Magnetization steps of spins 1/2 on a 10-site fragment of the face-centred cubic lattice

All 10 sites have spin s = 1/2. H = Σ J Sᵢ·Sⱼ over 11 bonds:
J = 1 on 1–3, 1–4, 2–4, 2–5, 4–5, 4–7, 6–7, 6–9, 7–9, 7–10, 8–10
Bound the lowest energy E(S) of each total spin. With M the total Sᶻ, which M are provably the ground state's in H − hM?

Bounds on E(S) are rounded outwards (lower ones down, upper ones up), and the largest ε is rounded up. Gaps, steps and percentages come from the printed numbers.

The polarized state has E(5) = 11×0.25 = 2.75. A magnon Σ uᵢS⁻ᵢ lowers this by ε if εuᵢ = Σⱼ J sⱼ(uᵢ − uⱼ). Here Σⱼ J sⱼ is 1 on {1,2,5,6,9,10}, 0.5 on {3,8} and 2 on {4,7}, which leads to ε(ε − 3/2)²(ε³ − (7/2)ε² + (13/4)ε − 5/8)(ε⁴ − (9/2)ε³ + (21/4)ε² − (13/8)ε + 1/8) = 0. The largest ε is the top root of ε⁴ − (9/2)ε³ + (21/4)ε² − (13/8)ε + 1/8, just under 2.8553. Magnons are bosons whose hard cores and SᶻSᶻ repulsion (J > 0) only raise the energy, so E(5 − k) ≥ 2.75 − 2.8553k, and ε is the saturation field.

For S = 3, split H − (4/3)M into solvable pieces, whose minima add up to a lower bound. S(A) sums the spins on the sites A, and a ⊗ b → c gives the sizes of two spins and of their sum. M′ is a piece's own M:
  S₁·S₃ − M′ is least at 1/2 ⊗ 1/2 → 0: −3/4 − 1×0 = −3/4; likewise S₈·S₁₀
  (1/3) S₁·S₄ − (1/3)M′ is least at 1/2 ⊗ 1/2 → 0: (1/3)×(−3/4) − (1/3)×0 = −1/4; likewise S₇·S₁₀
  (1/3) S₂·S₅ − (1/3)M′ is least at 1/2 ⊗ 1/2 → 0: (1/3)×(−3/4) − (1/3)×0 = −1/4; likewise S₆·S₉
  (1/12) S₄·S(1,2) is least at 1/2 ⊗ 1 → 1/2: (1/12)×(−1) = −1/12; likewise S₄·S(1,5), S₇·S(6,10) and S₇·S(9,10)
  (1/4) S₄·S(1,2,7) is least at 1/2 ⊗ 3/2 → 1: (1/4)×(−5/4) = −5/16; likewise S₄·S(1,5,7), S₇·S(4,6,10) and S₇·S(4,9,10)
  (1/3) S(2,4,5)² − M′ is least at spin 1/2: (1/3)×(3/4) − 1×(1/2) = −1/4; likewise S(6,7,9)²
Bonds in several pieces get their full J: 1/3 + 2×1/4 + 2×1/12 = 1 on 1–4; 2/3 + 1/4 + 1/12 = 1 on 2–4; 2/3 + 1/3 = 1 on 2–5; 4×1/4 = 1 on 4–7 (and bonds equivalent by symmetry). The pieces' fields total 1 + 1/3 = 4/3 on 1, 2, 4, 5, 6, 7, 9, 10; 1 on 3, 8. The field missing on single spins costs at most 2×(1/3)×(1/2) = 1/3. Subtract the squares' s(s+1) terms, 3/2. The sum is −2×3/4 − 2×1/4 − 2×1/4 − 4×1/12 − 4×5/16 − 2×1/4 − 1/3 − 3/2 = −77/12, so at M = S, E(S) ≥ −77/12 + (4/3)S.

A moment bound minimizes ⟨H⟩ requiring only ⟨O†O⟩ ≥ 0 for spin polynomials O of a given degree (at degree 3, scalars and vectors on connected sites), and that S² acts as S(S+1) in the moments used. From degree 2 it also uses two facts about a sector's lowest state: ⟨[H, Sᵢ·Sⱼ×Sₖ]⟩ = 0, and ⟨[O, [H, O]]⟩ ≥ 0 for O = Σ c Sᵢ·Sⱼ. At S = 3 the sizes are 17 (<0.1 s), 175 (0.2 s) and 227 (0.2 s) moments. Certified bounds on E(S), with the pieces retuned for each S:
S | multiplets | magnons ≥ | pieces ≥ | degree 1 ≥ | degree 2 ≥ | degree 3 ≥ | trial ≤
4 | 9 | −0.106 | −0.250 | −3.341 | −0.106 | −0.106 | −0.105
3 | 35 | −2.961 | −2.417 | −4.423 | −1.772 | −1.744 | −1.741
2 | 75 | −5.816 | −3.750 | −5.224 | −2.821 | −2.763 | −2.746
1 | 90 | −8.672 | −4.250 | −5.746 | −3.588 | −3.543 | −3.536
0 | 42 | −11.527 | −4.250 | −6.001 | −3.994 | −3.994 | −3.993

Relative to the spectrum's width, about 2.75 + 3.993 = 6.743, the worst gaps to the trial energies are 112% for magnons (at S = 0), 15% for pieces (at S = 2), 48% for degree 1 (at S = 4), 1.1% for degree 2 (at S = 2) and 0.25% for degree 3 (at S = 2).

M = S is lowest wherever its trial energy − hS is below the lower bound − hS′ of every other spin S′. That proves these steps below saturation:
  M = 0 between h = 0 and −3.543 + 3.993 = 0.45
  M = 1 between h = −3.536 + 3.994 = 0.458 and −2.763 + 3.536 = 0.773
  M = 2 between h = −2.746 + 3.543 = 0.797 and −1.744 + 2.746 = 1.002
  M = 3 between h = −1.741 + 2.763 = 1.022 and −0.106 + 1.741 = 1.635
  M = 4 between h = −0.105 + 1.744 = 1.639 and 2.75 + 0.105 = 2.855
The widest of these, at 4/5 of the full M, spans 43% of the saturation field.